Bounds on the spin states of a ligand-bridged chain of ions of spin 1/2, 3/2 and 1/2, with an extra electron

The cluster has seven orbitals and 10 electrons, with model parameters in eV:
- ions A and C: orbital d₁ at ε = −2; U = 4
- ligands L and M: orbital p at ε = −4; U = 4
- ion B: orbitals d₁, d₂ and d₃ at ε = −7.6; U = 4, J = 0.6
Each atom has Σ εᵢnᵢ + U Σ nᵢ↑nᵢ↓, plus Kanamori's (U − 5J/2)nᵢnⱼ − 2J Sᵢ·Sⱼ + J(c†ᵢ↑c†ᵢ↓cⱼ↓cⱼ↑ + h.c.) for each pair of its orbitals. The hopping −t Σσ (c†ᵢσ cⱼσ + h.c.) has t = 1.5 for A(d₁)–L(p), B(d₁)–L(p), B(d₁)–M(p) and C(d₁)–M(p).

E(S) is this finite model's lowest energy with total spin S, measured from −26.2 eV, the rounded minimum without hopping. Which spin is lowest, and how much of the Hilbert space does a proof need?

Bounds are rounded outwards (lower ones down, upper ones up, after a tiny safety margin that can shift even round values). Differences and percentages come from the printed numbers.

Write n(s) for an atom with n electrons and spin s. The atomic multiplets used below are
- A and C: 1(1/2) at −2; 2(0) at 0
- L and M: 1(1/2) at −4; 2(0) at −4
- B: 3(3/2) at −16.2; 3(1/2) at −14.4 and −13.2; 4(1) at −14.2; 4(0) at −13; 5(1/2) at −10

Sort the states of spin S into classes by the multiplet on each atom, merging classes that differ by a symmetry of the bond pattern. If a state's parts have lengths xₖ, then ⟨H⟩ ≥ Σ fₖxₖ² − 2Σ τₖₗxₖxₗ, where fₖ is class k's atomic energy and τₖₗ, for l < k, is the norm of the hopping between two classes. So this comparison matrix's lowest eigenvalue bounds E(S) from below. H also conserves the parity of the electron count in each of {A(d₁), L(p), B(d₁), M(p), C(d₁)}, B(d₂) and B(d₃), so each parity sector can have its own matrix, and E(S) is at least the least of their bounds. Numerically a lowest state lies in (odd, even, odd) for S = 0 and 1 and (even, odd, odd) for S = 2. There the matrix has 23 classes for S = 0, 23 classes for S = 1 and six classes for S = 2, of which the table lists the main ones.

class | A L B M C | f | τ to earlier rows, S = 0 | τ to earlier rows, S = 1 | τ to earlier rows, S = 2 | x² at the bound, S = 0 | true weight
1 | 1(1/2) 2(0) 4(1) 2(0) 1(1/2) | 0 | – | – | – | 0.216 | 0.302
2 | 2(0) 2(0) 3(3/2) 2(0) 1(1/2) | 0 | no such state | no such state | – | – | –
3 | 1(1/2) 2(0) 4(0) 2(0) 1(1/2) | 1.2 | – | – | no such state | 0.055 | <10⁻⁵
4 | 2(0) 2(0) 3(1/2) 2(0) 1(1/2) | 1.8 | – | – | no such state | 0.064 | 0.070
5 | 2(0) 1(1/2) 4(1) 2(0) 1(1/2) | 2 | 2.12 to 1, 1.30 to 4 | 2.12 to 1, 1.30 to 4 | 2.12 to 1, 1.50 to 2 | 0.232 | 0.310
6 | 2(0) 2(0) 3(3/2) 1(1/2) 2(0) | 2 | no such state | no such state | 1.50 to 2 | – | –
7 | 2(0) 2(0) 4(1) 1(1/2) 1(1/2) | 2 | 1.30 to 4 | 1.30 to 4 | 1.50 to 2 | 0.033 | 0.026
8 | 2(0) 2(0) 3(1/2) 2(0) 1(1/2) | 3 | 1.30 to 5, 1.30 to 7 | 1.30 to 5, 1.30 to 7 | no such state | 0.040 | 0.042
9 | 2(0) 1(1/2) 4(0) 2(0) 1(1/2) | 3.2 | 2.12 to 3, 0.750 to 4, 0.750 to 8 | 2.12 to 3, 0.750 to 4, 0.750 to 8 | no such state | 0.054 | 0.006
10 | 2(0) 2(0) 4(0) 1(1/2) 1(1/2) | 3.2 | 0.750 to 4, 0.750 to 8 | 0.750 to 4, 0.750 to 8 | no such state | 0.020 | 0.017
11 | 2(0) 2(0) 3(1/2) 1(1/2) 2(0) | 3.8 | 1.50 to 4 | 1.50 to 4 | no such state | 0.020 | 0.018
12 | 2(0) 1(1/2) 4(1) 1(1/2) 2(0) | 4 | 2.12 to 5, 1.84 to 11 | 2.12 to 5, 1.50 to 11 | 2.12 to 5, 2.12 to 6 | 0.053 | 0.067
13 | 1(1/2) 2(0) 5(1/2) 1(1/2) 1(1/2) | 4.2 | 2.12 to 1, 2.12 to 3 | 2.12 to 1, 2.12 to 3 | no such state | 0.087 | 0.061
14 | 2(0) 1(1/2) 5(1/2) 1(1/2) 1(1/2) | 6.2 | 1.50 to 5, 1.50 to 7, 1.50 to 9, 1.50 to 10, 1.50 to 13 | 1.50 to 5, 1.50 to 7, 1.50 to 9, 1.50 to 10, 1.50 to 13 | no such state | 0.057 | 0.035
the rest | … | … | … | … | … | 0.069 | 0.046

With their entries unrounded, the whole matrices' lowest eigenvalues are at least −3.552, −3.555 and −2.587. Next, keep all states below a cut in f. Alone they give an upper bound. Keeping their coupling to the rest, whose own block is replaced by floors from its comparison matrix, gives a lower bound. For S = 0 the cuts keep 3, 30, 107, 156 and 187 of 196 states. The last row is a verified diagonalization, and the others took 0.8 s in all.

method | E(0) | E(1) | E(2)
classes by charge alone | ≥ −4.060 | ≥ −4.438 | ≥ −2.933
classes by multiplet | ≥ −4.436 | ≥ −4.715 | ≥ −2.933
classes by multiplet and parity | ≥ −3.552 | ≥ −3.555 | ≥ −2.587
cut at 1 eV | [−3.552, 0.001] | [−3.555, 0.001] | [−2.587, 0.001]
cut at 3 eV | [−3.552, −1.607] | [−3.555, −2.090] | [−2.587, −2.162]
cut at 6 eV | [−3.118, −2.524] | [−3.023, −2.625] | [−2.587, −2.586]
cut at 10 eV | [−3.096, −2.800] | [−2.997, −2.786] | [−2.587, −2.586]
cut at 16 eV | [−3.096, −3.095] | [−2.997, −2.996] | [−2.587, −2.586]
all states | [−3.0958, −3.0957] | [−2.9968, −2.9967] | [−2.5867, −2.5866]

For S = 0 the multiplet bound in the sector shown misses the last row's upper end by 0.4563 eV, or 15% of |E(0)|, which measures the gain from hopping. Making the true state's couplings between classes all negative changes nothing, so the slack comes from its parts not attaining the norms and floors. Finer classes needn't help: for S = 0 and 1, splitting the charge classes by multiplet lowers the bound. The ground state is a singlet, and the triplet is 98.9 to 99.1 meV higher. Given its upper bound, the rows down to the cut at 6 eV already exclude the other spins shown. Comparing the bounds by multiplet and parity with each other would wrongly favour S = 1.

With every hopping scaled, the bound by multiplet and parity and a numerical eigenvector give these brackets.

factor | E(0) | E(1) | E(2) | width/|E(0)|
0.25 | [−0.2130, −0.2084] | [−0.277, −0.249] | [−0.26043, −0.26042] | 2.2%
0.5 | [−0.909, −0.840] | [−1.043, −0.885] | [−0.88936, −0.88935] | 8.2%
1.5 | [−6.826, −5.925] | [−6.809, −5.833] | [−4.48559, −4.48558] | 15%
2 | [−10.370, −8.965] | [−10.246, −8.888] | [−6.45379, −6.45378] | 16%